Ground-state conditions that use the Hamiltonian: 6 electrons in 5 orbitals of the cation C=CS[CH2+]

The cation C₃H₅S⁺ (SMILES C=CS[CH2+], with its heavy atoms numbered from the left). Bond lengths in Å: C1–C2 1.33; S–C4 1.62. We keep 6 electrons in 5 atom-centred combinations of RHF/6-31G orbitals, and freeze the other 32. They are 1 = sp(S), 2 = p(S), 3 = p(C4), 4 = p(C1), 5 = p(C2).

H = Σ h_pq E_pq + ½ Σ (pq|rs)(E_pq E_rs − δ_qr E_ps), where E_pq = a_p†a_q + b_p†b_q, and a and b annihilate up and down electrons. Our bounds are for this finite model, defined by these rounded integrals, with h_pq = h_qp, (pq|rs) = (qp|rs) = (rs|pq) and all others zero. All energies are in millihartree.
h11 = −2669, h22 = −2372, h33 = −1718, h44 = −1545, h55 = −1912, h23 = −97, h24 = 3, h25 = −77, h34 = 2, h45 = −138
(11|11) = 600, (11|22) = 478, (11|33) = 251, (11|44) = 181, (11|55) = 238, (22|22) = 504, (22|33) = 281, (22|44) = 184, (22|55) = 264, (33|33) = 615, (33|44) = 131, (33|55) = 189, (44|44) = 618, (44|55) = 331, (55|55) = 622
(12|12) = 83, (13|13) = 1, (15|15) = 1, (23|23) = 3, (25|25) = 2, (45|45) = 5
(11|23) = −7, (11|25) = −6, (11|45) = −1, (22|23) = −2, (22|25) = −2, (22|45) = −2, (33|23) = −8, (33|24) = −2, (33|25) = −1, (33|34) = 4, (33|35) = 2, (33|45) = −2, (44|23) = −2, (44|24) = 2, (44|25) = −1, (44|34) = 3, (44|45) = −11, (55|23) = −1, (55|24) = 1, (55|25) = −3, (55|35) = 3, (55|45) = −12
(12|13) = −5, (12|15) = −4

We want to raise a lower bound on the energy E of the lowest singlet by using that it is an eigenstate, and not just any state. The variational 2-RDM (two-electron reduced density matrix) lower bound, or bootstrap, is a semidefinite program. Its unknowns are the one- and two-body moments (expectation values), and it minimizes ⟨H⟩ under conditions that the true state meets. The moments that it finds, the minimizer, need not be those of any state. They can be taken real, and averaged over spin rotations and the changes of orbitals' signs that leave H unchanged. They obey the sum rules ⟨N⟩ = 6, ⟨E_pq N⟩ = 6⟨E_pq⟩ and ⟨S²⟩ = 0, with ⟨b_p†a_q S₊⟩ = 0 since S₊ = Σ a_p†b_p annihilates a singlet. The usual conditions are ⟨O†O⟩ ≥ 0 for every O that removes two electrons (the P condition), adds two (Q) or moves one (G), and each splits into a singlet and a triplet block by the spin of O. We first tried the removal, attachment and spin-flip conditions below on top of P, Q and G, with thresholds just under the exact ones, but together they closed under 1% of the gap. So, to give them more to do, we start with P alone. At each step we try further conditions, going on to larger ones, up to a limit, if none gains much. We shortlist them by their results, and from that list keep the cheapest that gains at least nine tenths as much as the best.

For orbital 1, say, α1 = a1†a1, β1 = b1†b1, α1′ = 1 − α1, n1 = E11, m1 = 2 − n1, q1 = n1 − 1, S1 is its spin, and z1 and s1 project on zero and single occupation. A configuration lists the number of electrons in each orbital. The upper bound comes from a trial state, here the lowest singlet eigenvector, at −9070.068. Its main configurations, with their weights rounded down, are 21111 41.4%, 22011 19.5%, 21102 14.3%, 22002 6.0%, 21120 5.1%, 20211 2.8%. Numbers are computed in floating point unless they are called proved. Proved bounds are rounded outwards. Unproved energies and gains can be off by 1 in their last digit, as we round them so that they add up. Working uses the printed numbers, an expectation value given without working uses the unrounded moments, and a 0 may be a small number rounded.

Erdahl's T1 condition is ⟨O†O + OO†⟩ ≥ 0 for any sum O of products of three annihilators. The three-body terms cancel.
If O takes the state into sectors whose energies are all at least E + Δ, then ⟨O†[H, O]⟩ ≥ Δ⟨O†O⟩. With O a combination of single annihilators (removal) or creators (attachment), this is a matrix condition on the two-body moments, as in the extended Koopmans theorem. For spin flips, O is a combination of the a_p†b_q, and we add the same inequality for O†, which cancels the three-body terms.

We need proved thresholds Δ. The trial state proves E ≤ −9070.067, and P, Q, G and all of T1 prove these bounds on the neighbouring sectors, all rounded outwards.
Removing an electron gives a doublet, at least −8468.629. So removal energies are at least −8468.629 − (−9070.067) ≥ 601.
Adding an electron gives a doublet, at least −9234.159. So attachment energies are at least −9234.159 − (−9070.067) ≥ −165.
Flipping a spin gives a triplet, at least −8948.210. So spin-flip energies are at least −8948.210 − (−9070.067) ≥ 121.

Step 1. P alone gives −10525.064, which leaves a gap of 1454.996. We show a few of the moments, rounded, in units of 10⁻³. We mostly pick ones that differ a lot from the trial state's, or that a test below depends on.
moment | meaning | trial state | minimizer
s3 | p(C4) singly occupied | 659 | 4
z1 | sp(S) empty | 0 | −2000
q2q3 | excess electrons in p(S) times excess electrons in p(C4) | −326 | 960
q4q5 | excess electrons in p(C1) times excess electrons in p(C2) | −298 | −1960
S1·S2 | spin correlation of sp(S) and p(S) | 0 | −28
S1·S5 | spin correlation of sp(S) and p(C2) | 0 | −1469
E54 | an electron from p(C1) to p(C2) | 877 | 1400
Against the trial state, the minimizer changes the terms of H that move no electrons by −1504.04. Among the others, it saves most on moving an electron from p(C1) to p(C2) (−127.85).

The largest Δ at which each condition holds in the trial state is 609 for removal, −156 for attachment and 128 for spin flips, and in the minimizer 839, −528 and −2. That leaves out the eigenvectors of the right-hand side's matrix with eigenvalues under 0.0001.

At each step we search separately for broken removal, attachment and spin-flip inequalities, and reserve up to two numbered tests for them in this step, and up to one in each later step, even if other kinds of test promise more. To find the other numbered tests, we scan thousands of simple inequalities at the minimizer, and pick a few that it breaks, favouring short ones with a large estimated gain. For contrast, we sometimes add one that it meets.

(1) This tests the energy of adding an electron to p(C4), with O = a3†. We write out the commutator's largest terms, with the moments as plain numbers, and add the others last.
⟨O†[H, O]⟩ = ⟨−308.75 + 308.75 q3 + 139.75 q2 − 139.75 q2q3 − 125.25 m1 + 125.25 m1q3 − 94.5 q3q5 + …⟩ = −308.75 + 308.75(−0.9964) + 139.75(−0.9631) − 139.75(0.9596) − 125.25(−1) + 125.25(0.9893) − 94.5(−0.9623) + 86.11 ≈ −458.88
⟨O†O⟩ = ⟨½ − ½ q3⟩ = 0.9982
With Δ = −165, ⟨O†[H, O]⟩ − Δ⟨O†O⟩ = −458.88 + 165(0.9982) ≈ −294.18, which is impossible. The trial state gives 46.85.

(2) This tests the energy of flipping a spin in sp(S), with O = a1†b1.
⟨[O†, [H, O]]⟩ = ⟨(664/3) S1·S2 − (16/3) E52m1 + (8/3) S1·S5 − (20/3) E32m1 + (8/3) S1·S3 + (32/3) E51E12 + (40/3) E31E12⟩ = (664/3)(−0.0277) − (16/3)(−0.8064) + (8/3)(−1.469) − (20/3)(−0.0344) + (8/3)(−0.0027) + (32/3)(0) + (40/3)(0) ≈ −5.53
⟨O†O + OO†⟩ = ⟨m1 − 2 z1⟩ = 3
With Δ = 121, ⟨[O†, [H, O]]⟩ − Δ⟨O†O + OO†⟩ = −5.53 − 121(3) = −368.53, which is impossible. The trial state gives 0.

(3) X = q4 + q5, the electrons in p(C1) and p(C2) less 2, takes integer values, so X² ≥ X.
⟨X⟩ = ⟨q4 + q5⟩ = 1 + 959 = 960
⟨X²⟩ = ⟨2 − s4 − s5 + 2 q4q5⟩ = 2000 − 1001 − 1959 + 2(−1960) = −4880
⟨½X(X − 1)⟩ = ½(−4880) − ½(960) = −2920, which is impossible. The trial state gives 48.

T2 is like T1, but for products of a creator followed by two annihilators. Braces limit O to some orbitals. Three sets in braces give the orbitals for each of O's three factors.
A condition's cost is its number of Lagrange multipliers: one for an equation or inequality, and r(r + 1)/2 for each spin block with r rows, which makes 1000 for P, Q and G. Its least eigenvalue is that of its matrix at the current minimizer, in the moments' units, with a row for each distinct product of operators. Its gain is the rise in the bound when we add it and solve again.
To search for good orbitals for a type of condition, we estimate the gains of many choices, solve with up to three of the most promising, and list the best. Other candidates may just take the orbitals of a numbered test. In all we solve with 15 conditions, and list 12.
condition | cost | least eigenvalue | gain
(1) alone | 1 | – | 280.914
(2) alone | 1 | – | 416.209
(3) alone | 1 | – | 434.694
attachment energies ≥ −165 | 15 | – | 453.370
removal energies ≥ 601 | 15 | – | 0.000
T1 on {3,4,5} | 37 | −1963 | 920.608
T2 on {1}†{4,5}{2,4,5} | 42 | −5990 | 774.923
triplet Q | 55 | −500 | 756.888
singlet Q | 120 | −2000 | 1361.398
spin-flip energies ≥ 121 | 325 | – | 803.346
triplet G | 325 | −3000 | 1364.081
singlet G | 325 | −6000 | 1445.955
We keep singlet Q, and the gap falls to 93.598.

Step 2.
moment | meaning | trial state | minimizer
m1q3 | holes in sp(S) times excess electrons in p(C4) | 1 | −1074
q2q4 | excess electrons in p(S) times excess electrons in p(C1) | −46 | 1649
S1·S2 | spin correlation of sp(S) and p(S) | 0 | −275
S1·S5 | spin correlation of sp(S) and p(C2) | 0 | 284
E52 | an electron from p(S) to p(C2) | 245 | 350

(4) This tests the energy of removing an electron from p(S), p(C4) and p(C1), with O = −b2 + 6 b3 − 3 b4.
⟨O†[H, O]⟩ = ⟨11058 s3 + 4522.5 m1q3 − 5182.75 q2q3 + 2757 s4 − 3405 q3q5 − 6118.5 E43 − 927.5 q2q4 + …⟩ = 11058(0.8089) + 4522.5(−1.0739) − 5182.75(−0.4867) + 2757(0.7908) − 3405(−0.5579) − 6118.5(−0.2511) − 927.5(1.6486) + 1424.14 ≈ 12121.85
⟨O†O⟩ = ⟨23 + ½ q2 + 18 q3 + (9/2) q4 − 6 E32 + 3 E42 − 18 E43⟩ = 21.4341
With Δ = 601, ⟨O†[H, O]⟩ − Δ⟨O†O⟩ = 12121.85 − 601(21.4341) ≈ −760.04, which is impossible. The trial state gives 589.47. Mixing in 760.04/1349.51 ≈ 56% of the trial state would repair it, so alone it can close at most that much of the gap.

(5) The spin of p(S) can couple to sp(S) only while that holds one electron, and S1·S2 is −¾ in a singlet and ¼ in a triplet. So S1·S2 ≥ −¾ s1.
⟨¾ s1 + S1·S2⟩ = ¾(−1) + (−275) ≈ −276, which is impossible. The trial state gives 0.

The stability condition is ⟨[O†, [H, O]]⟩ ≥ 0 for every combination O of the E_pq, which keeps N and S and so can't lower the energy.
We solve with 14 conditions, and list 11.
condition | cost | least eigenvalue | gain
(4) alone | 1 | – | 3.111
T1 on {1,2} | 3 | −373 | 17.409
removal energies ≥ 601 | 15 | – | 4.056
attachment energies ≥ −165 | 15 | – | 0.000
(5) for every choice of orbitals | 20 | – | 69.565
triplet Q | 55 | −399 | 83.208
T2 on {2,4,5}†{1}{2,4} | 99 | −873 | 79.951
triplet G | 325 | −233 | 86.375
spin-flip energies ≥ 121 | 325 | – | 78.069
singlet G | 325 | −1002 | 90.850
stability condition | 325 | – | 0.000
The last addition has raised the gain of removal energies ≥ 601 from 0.000 to 4.056. We keep triplet Q, and the gap falls to 10.390.

Step 3. The unit is now 10⁻⁴.
moment | meaning | trial state | minimizer
q2q4 | excess electrons in p(S) times excess electrons in p(C1) | −456 | 1575
S2·S4 | spin correlation of p(S) and p(C1) | 285 | 1176
S3·S5 | spin correlation of p(C4) and p(C2) | 190 | 1072
E43 | an electron from p(C4) to p(C1) | −2128 | −2728
E52 | an electron from p(S) to p(C2) | 2453 | 2741

(6) This tests the energy of removing an electron from p(C4) and p(C1), with O = −2 b3 + 3 b4.
⟨O†[H, O]⟩ = ⟨2772 s4 + 1218 s3 + 810.5 E54 − 2062 E43 − 1478.25 q4q5 − 2196 E43m3 − 1387 q2 + …⟩ = 2772(0.6875) + 1218(0.6706) + 810.5(0.8685) − 2062(−0.2728) − 1478.25(−0.269) − 2196(−0.1805) − 1387(0.2621) + (−262.69) ≈ 4156.78
⟨O†O⟩ = ⟨13/2 + 2 q3 + (9/2) q4 − 6 E43⟩ = 7.0423
With Δ = 601, ⟨O†[H, O]⟩ − Δ⟨O†O⟩ = 4156.78 − 601(7.0423) ≈ −75.64, which is impossible. The trial state gives 91.85. So alone it can close at most 75.64/167.49 ≈ 45% of the gap.

(7) An orbital that is empty or doubly occupied acts as a spin ½ (Anderson's pseudospin), which adding a pair flips. W = ¼[(n3 − 1)(n5 − 1) − (E35² + E53²)] is a product of the pseudospins of p(C4) and p(C2). It is ¼ or −¾ if neither is singly occupied, and otherwise 0. So W ≤ ¼(1 − s5).
⟨¼(1 − s5) − W⟩ = ⟨¼ − ¼ s5 − ¼ q3q5 + ½ E53²⟩ = 2500 − ¼(6943) − ¼(1712) + ½(−93) ≈ 290, so it holds. The trial state gives 900.

We can ask that a few orbitals have a positive reduced density matrix, with only the electron numbers and spins that the other orbitals can complete. Its higher moments are new unknowns, shared with any other condition on those orbitals. A density matrix has a row for each allowed state. Higher moments are chosen to make the least eigenvalue as large as possible, even where kept conditions share them.
We solve with 13 conditions, and list 9.
condition | cost | least eigenvalue | gain
(6) alone | 1 | – | 0.446
removal energies ≥ 601 | 15 | – | 0.532
attachment energies ≥ −165 | 15 | – | 0.000
density matrix of {3,5} | 15 | −83 | 0.877
T1 on {2,4,5} | 37 | −481 | 8.022
T2 on {3,4,5}†{2}{3,5} | 99 | −387 | 6.548
spin-flip energies ≥ 121 | 325 | – | 0.045
triplet G | 325 | −879 | 4.663
singlet G | 325 | −1492 | 7.844
The last addition has cut the gain of spin-flip energies ≥ 121 from 78.069 to 0.045. We keep T1 on {2,4,5}, and the gap falls to 2.368.

Step 4.
moment | meaning | trial state | minimizer
S2·S4 | spin correlation of p(S) and p(C1) | 285 | 448
S2·S5 | spin correlation of p(S) and p(C2) | −433 | −632
S3·S5 | spin correlation of p(C4) and p(C2) | 190 | 388
E52 | an electron from p(S) to p(C2) | 2453 | 2622
E23E52 | electrons from p(C4) to p(S) and from p(S) to p(C2) | 2566 | 2915
Against the trial state, the minimizer changes the terms of H that move no electrons by −0.98. Among the others, it saves most on moving an electron from p(S) to p(C2) (−3.05).

(8) This tests the amplitude for moving an electron from p(C4) to p(C2) with the T2 operators u = b2†a2a3, v = b4†a4a5, w = b4†a3a4 and x = b2†a2a5, writing (u,v) for ⟨u†v + vu†⟩.
(u,u) = ⟨α2β2′α3 + α2′β2α3′⟩ = ⟨½ s2 + ⅔ S2·S3⟩ = ½(6282) + ⅔(−4528) ≈ 122
(v,v) = ⟨α4β4′α5 + α4′β4α5′⟩ = ⟨½ s4 + ⅔ S4·S5⟩ = ½(6817) + ⅔(−4765) ≈ 232
(w,w) = ⟨α3α4β4′ + α3′α4′β4⟩ = ⟨½ s4 + ⅔ S3·S4⟩ = ½(6817) + ⅔(−796) ≈ 2878
(x,x) = ⟨α2β2′α5 + α2′β2α5′⟩ = ⟨½ s2 + ⅔ S2·S5⟩ = ½(6282) + ⅔(−632) ≈ 2720
(u,v) = 0
(u,w) = ⟨a2†b4†b2a4⟩ = ⟨−⅔ S2·S4⟩ = −⅔(448) ≈ −299
(u,x) = ⟨a5†a3α2 − a5†a3β2⟩ = ⟨−⅙ E53 − ⅙ E53q2 − ⅓ E23E52⟩ = −⅙(−1090) − ⅙(−1170) − ⅓(2915) = −595
(v,w) = ⟨−a5†a3α4 + a5†a3β4⟩ = ⟨⅙ E53 + ⅙ E53q4 + ⅓ E43E54⟩ = ⅙(−1090) + ⅙(729) + ⅓(−2250) ≈ −810
(v,x) = ⟨−a2†b4†b2a4⟩ = ⟨⅔ S2·S4⟩ = ⅔(448) ≈ 299
(w,x) = 0
For O = 8u + 6v + 2w + x, (O,O) = 64(122) + 36(232) + 4(2878) + 2720 + 96(0) + 32(−299) + 16(−595) + 24(−810) + 12(299) + 4(0) = −4548, which is impossible. The trial state gives 601.

We solve with 13 conditions, and list 9.
condition | cost | least eigenvalue | gain
(8) alone | 1 | – | 0.821
(8) with any coefficients | 10 | −49 | 0.864
removal energies ≥ 601 | 15 | – | 0.000
attachment energies ≥ −165 | 15 | – | 0.000
T1 on {3,4,5} | 37 | −78 | 0.830
T2 on {2,4,5}†{5}{2,4} | 99 | −28 | 0.666
singlet G | 325 | −123 | 0.937
spin-flip energies ≥ 121 | 325 | – | 0.000
triplet G | 325 | −141 | 1.534
We keep triplet G, and the gap falls to 0.834.

Step 5. The unit is now 10⁻⁵.
moment | meaning | trial state | minimizer
z1 | sp(S) empty | 36 | 62
q2q5 | excess electrons in p(S) times excess electrons in p(C2) | −404 | −2970
q3q5 | excess electrons in p(C4) times excess electrons in p(C2) | −3275 | −576
S3·S4 | spin correlation of p(C4) and p(C1) | −6064 | −7177
E52 | an electron from p(S) to p(C2) | 24533 | 25174

(9) This tests the amplitude for moving an electron from p(C4) to p(C2) with the T2 operators u = b3†a4a5, v = b3†a3a4 and w = b5†a4a5.
(u,u) = ⟨β3′α4α5 + β3α4′α5′⟩ = ⟨¼ − ¼ q3q4 − ¼ q3q5 + ¼ q4q5 + ⅓ S3·S4 + ⅓ S3·S5 + ⅓ S4·S5⟩ = 620
(v,v) = ⟨α3β3′α4 + α3′β3α4′⟩ = ⟨½ s3 + ⅔ S3·S4⟩ = 28294
(w,w) = ⟨α4α5β5′ + α4′α5′β5⟩ = ⟨½ s5 + ⅔ S4·S5⟩ = 1733
(u,v) = ⟨a5†a3β3 − a5†a3α4⟩ = ⟨⅓ E53 − ½ E53m3 − ⅙ E53q4 + ⅙ E43E54⟩ = −4578
(u,w) = ⟨b5†b3 − b5†b3α4 − b5†b3α5⟩ = ⟨⅙ E53 − ½ E53n5 − ⅓ E53q4 − ⅙ E43E54⟩ = 427
(v,w) = ⟨a3†b5†b3a5⟩ = ⟨−⅔ S3·S5⟩ = −1893
For O = 13u + 2v − w, (O,O) = 169(620) + 4(28294) + 1733 + 52(−4578) − 26(427) − 4(−1893) = −21897, which is impossible. The trial state gives 4476. So alone it can close at most 21897/26373 ≈ 83% of the gap.

(10) An odd number of electrons in p(C2) leaves a net spin. With Y = q5 and T = 2 S1 + S5, Y + 2Tz is odd, so its square is at least 1, and averaging over rotations gives 3Y² + 4T² ≥ 3.
⟨Y²⟩ = ⟨1 − s5⟩ = 100000 − 66626 = 33374
⟨T²⟩ = ⟨3 s1 + ¾ s5 + 4 S1·S5⟩ = 3(2) + ¾(66626) + 4(−9) = 49939.5
⟨3Y² + 4T² − 3⟩ = 3(33374) + 4(49939.5) − 300000 = −120, which is impossible. The trial state gives 0.

We solve with 12 conditions, and list 10.
condition | cost | least eigenvalue | gain
(10) alone | 1 | – | 0.004
(9) alone | 1 | – | 0.159
T1 on {1,2} | 3 | 32482 | 0.000
(9) with any coefficients | 6 | −126 | 0.165
attachment energies ≥ −165 | 15 | – | 0.000
removal energies ≥ 601 | 15 | – | 0.000
(10) for every choice of orbitals | 20 | – | 0.007
T2 on {4}†{3}{2,4,5} | 27 | −3.5 | 0.000
singlet G | 325 | −1363 | 0.384
spin-flip energies ≥ 121 | 325 | – | 0.002
We keep singlet G, and the gap falls to 0.450.

How much does the threshold matter? The least spin-flip energy, from the sectors' lowest eigenvalues, is 127.8. We impose the spin-flip condition with several thresholds, valid or not.
Δ | bound at the start | with our other additions
−79 | −10525.064 | −9070.518
121 | −9721.718 | −9070.518
133 | −9690.952 | −9069.838
148 | −9652.782 | −8987.602
228 | over 100 above the trial state | over 100 above the trial state
From Δ = 133 on, a result lies above the trial state's −9070.068. So a threshold that is only guessed can give a false bound.

T2′ extends T2 by letting each of its two squares add its own single annihilators, on any of the same orbitals, to O.
Our five additions cost 862. Leaving out each addition in turn would lose 1.755, 0.005, 0.323, 0.981 and 0.384. For comparison, P, Q and G leave 0.773 alone, or 0.000 with all of T2′.

For the conditions that we kept, the Lagrange multipliers write H as a constant plus terms with nonnegative expectation values (a sum-of-squares certificate, too long to print). Rounding them and the trial state, checking in exact arithmetic and rounding the result outwards proves −9070.518 ≤ E ≤ −9070.067.
Evaluating the certificate in the trial state shows where the remaining gap is, rounded so as to add up: 0.053 in P, 0.051 in singlet Q, 0.008 in triplet Q, 0.080 in T1 on {2,4,5}, 0.153 in triplet G and 0.105 in singlet G.